Two unequal rooms joined by two doors

The hard box 0 < x < 9, 0 < y < 5 has a thin hard wall at x = 6, open for 1 < y < 2 and 3 < y < 4. Bound the lowest levels of the continuum −∇².

Bounds, including those on the lowest level's shift, are rounded outwards (lower ones down, upper ones up). Gaps, percentages and the shift come from the printed numbers.

Without the wall, the first levels are 106π²/2025 = 0.5166 and 181π²/2025 = 0.8822. With the doors shut, the first is 61π²/900 = 0.66894. At energy E, the mode sin qy with q = mπ/5 has κ = √(q² − E), and with unit value at the wall and zero at both ends, its slope drops there by D = κ(coth 6κ + coth 3κ).

Weinstein's method lowers the levels by relaxing ψ = 0 on the wall to the single condition ∫gψ dy = 0. Take g = 2 on (0, 0.75), 9 on (0.75, 1), 12 on (2, 2.25), 7 on (2.25, 2.75), 12 on (2.75, 3), 9 on (4, 4.25) and 2 on (4.25, 5), so that G = ∫g sin qy dy = [2 + 7 cos(3q/4) − 9 cos(q) + 12 cos(2q) − 5 cos(9q/4) + 5 cos(11q/4) − 12 cos(3q) + 9 cos(4q) − 7 cos(17q/4) − 2 cos(5q)]/q. At E = 0.656:

m | κ | D | G | G²/D ≤
1 | 0.511093i | −6.779 | 12.357 | −22.52
3 | 1.702 | 3.404 | −1.657 | 0.81
5 | 3.0354 | 6.071 | 9.240 | 14.07
7 | 4.323 | 8.646 | −3.359 | 1.31
9 | 5.597 | 11.19 | −3.427 | 1.05
11 | 6.864 | 13.73 | 1.893 | 0.27
13 | 8.128 | 16.26 | −0.604 | 0.03
15 | 9.390 | 18.78 | 6.681 | 2.38
17 | 10.65 | 21.30 | −1.553 | 0.12
19 | 11.91 | 23.82 | −1.177 | 0.06

The modes that the table skips have G = 0. The later terms add at most 0.88, for a total of at most −1.54. A negative total means that the constraint removes the one level below E, so λ₁ ≥ 0.656. From above, let ψ solve −∇²ψ = Eψ in each room. Across the doors it is piecewise linear, with 0 at the ends and 1 at 1.5 and 1 at 3.5. Its transform is F = [−2 sin(q) + 4 sin(3q/2) − 2 sin(2q) − 2 sin(3q) + 4 sin(7q/2) − 2 sin(4q)]/q². At E = 0.662:

m | κ | D | F | F²D ≤
1 | 0.51693i | −12.90 | 0.8024 | −8.305
3 | 1.7003 | 3.401 | 0.2868 | 0.280
5 | 3.0344 | 6.069 | −0.8106 | 3.988
7 | 4.3223 | 8.645 | 0.2029 | 0.356
9 | 5.596 | 11.19 | 0.395 | 1.746
11 | 6.863 | 13.73 | −0.2643 | 0.960
13 | 8.128 | 16.26 | −0.059 | 0.057
15 | 9.390 | 18.78 | 0.090 | 0.153
17 | 10.65 | 21.30 | −0.009 | 0.002
19 | 11.91 | 23.82 | −0.002 | 0.001

The modes that the table skips have F = 0. The later terms add at most 0.210, for a total of at most −0.552. This has the sign of ∫|∇ψ|² − Eψ², so λ₁ ≤ 0.662. With several functions of each kind the sums become matrices, whose negative eigenvalues count the levels. The first row below starts afresh, with a constant g on each piece of wall and a single hat function in each door, and later rows subdivide these, most finely near the wall's tips. Levels that the first row already fixes to within 0.05% are left out.

functions g, ψ | λ₁ | λ₂ | λ₄ | λ₅ | λ₁'s gap/shift | time
3, 2 | 0.6539 to 0.6616 | 1.324 to 1.404 | 1.811 to 1.842 | 2.31 to 2.55 | 72% | 0.1 s
10, 6 | 0.6569 to 0.6598 | 1.355 to 1.386 | 1.833 to 1.839 | 2.470 to 2.518 | 27% | 0.2 s
20, 14 | 0.65793 to 0.65865 | 1.365 to 1.374 | 1.835 to 1.838 | 2.488 to 2.501 | 6.8% | 0.2 s
44, 34 | 0.658253 to 0.658308 | 1.368 to 1.370 | 1.836 to 1.837 | 2.493 to 2.495 | 0.52% | 0.5 s

The shift of λ₁ from the shut room is 0.01063 to 0.01069, and the table divides by the first. That is 7.0% of what removing the wall would give, with 40% of it open.